Eight bosons on Haldane's sphere at 2l = 10 with V₀ repulsion

N = 8 bosons share the 11 orbitals of one Landau level on a sphere, a finite shell with l = 5. That is one flux quantum above the value 2l = (3/2) N − 3 of Jain's ν = 2/3 state. With n_m the number of pairs of angular momentum 2l − m (m even), and Haldane's pseudopotentials V_m as coefficients,
H = n₀.
Bound the ground-state energy E.

Bounds are rounded outwards (lower ones down, upper ones up), and the certificate's constant down. Gaps come from the printed numbers, and the shares of the excess are rounded to sum to 100%.

The 6 numbers n_m ≥ 0 sum to 28. Spread evenly over the pair states they give 8.91, the mean energy of all 43,758 states. The occupations 20000400002 of the L_z orbitals give E ≤ 4.59. An unrestricted condensate (80 ms) gives E ≤ 5.77. The best vector in 1,514 occupation states (50 ms) gives E ≤ 2.25. Gaps to the best upper bound are given as shares of the 6.66 gained below that mean.

Minimizing ⟨H⟩ over mean n_m, under conditions that every state obeys, bounds E from below. The rank-k density multipole has the square G_k = 8 + 2 Σ R_k(m) n_m ≥ 0, where the 6j symbol in R_k(m) = 11(−1)^m{5 5 10−m; 5 5 k} makes it a polynomial in x = (10 − m)(11 − m)/60 − 1: R₁ = x, R₂ = (60 x² + x − 20)/39.
The G_k with k ≤ 2 leave the bound at the trivial 0.
With G₁, …, G₃ alone, the minimum 0.60 has n₀ ≈ 0.607, n₂ ≈ 16.53, n₆ = 768/91 and n₈ ≈ 2.43, where R₃ ≈ 0.330, −0.338, 0.295, −0.451 and G₁ = G₂ = G₃ = 0. Dually, with rounded multipliers, every V_m ≥ 0.2003 + 0.5168 R₁ + 0.5132 R₂ + 0.2211 R₃, and Σ R_k n_m ≥ −4, so E ≥ 28·0.2003 − 4·1.2511 ≥ 0.60.
Each row gives the bound, and the multipole that its minimum violates most, both from unrounded n_m.
conditions | E ≥ | gap | worst multipole | time
G_k, k ≤ 2 | 0.00 | 34% | G₃ = −10 | <1 ms
G_k, k ≤ 3 | 0.60 | 25% | all ≥ 0 | <1 ms

A rounded certificate for the full linear program subtracts
0.258 G₁ + 0.257 G₂ + 0.111 G₃
from H, leaving the constant −5.0080 and pair energies ≥ 0.1994. So E ≥ 28·0.1994 − 5.0080 ≥ 0.57. The best trial state's excess of 1.68 over that sits, by unrounded values, in G₂ (36%), G₃ (34%), n₄ (18%) and G₁ (10%), with the other 2% in smaller terms. The unrounded certificate, which isn't printed, proves the stronger 0.60.

In all, 0.60 ≤ E ≤ 2.25, with the lower bound from the unrounded certificate.

The mean n_m at each optimum, and the structure factor from all the unrounded n_m (uncertified):
m | x | spread evenly | linear program | best trial
0 | 0.83 | 8.91 | 0.61 | 2.25
2 | 0.20 | 7.21 | 16.53 | 12.33
4 | −0.30 | 5.52 | 0 | 4.52
6 | −0.67 | 3.82 | 8.44 | 6.03
8 | −0.90 | 2.12 | 2.43 | 2.51
10 | −1.00 | 0.42 | 0 | 0.37
G_k/8 for k = 1, …, 10, linear program: 0, 0, 0, 0.79, 3.38, 2.53, 1.12, 1.25, 2.08, 1.68.
Best trial: 0.08, 0.29, 0.64, 1.23, 2.29, 2.06, 1.53, 1.59, 1.84, 1.71.

With the same H and other fluxes:
2l | E ≥ | E ≤
8 | 1.99 | 3.70
9 | 1.25 | 2.62
10 | 0.60 | 2.25
11 | 0.02 | 1.75
The cusp E(9) + E(11) − 2E(10) lies between −3.23 and 3.17, which leaves its sign open.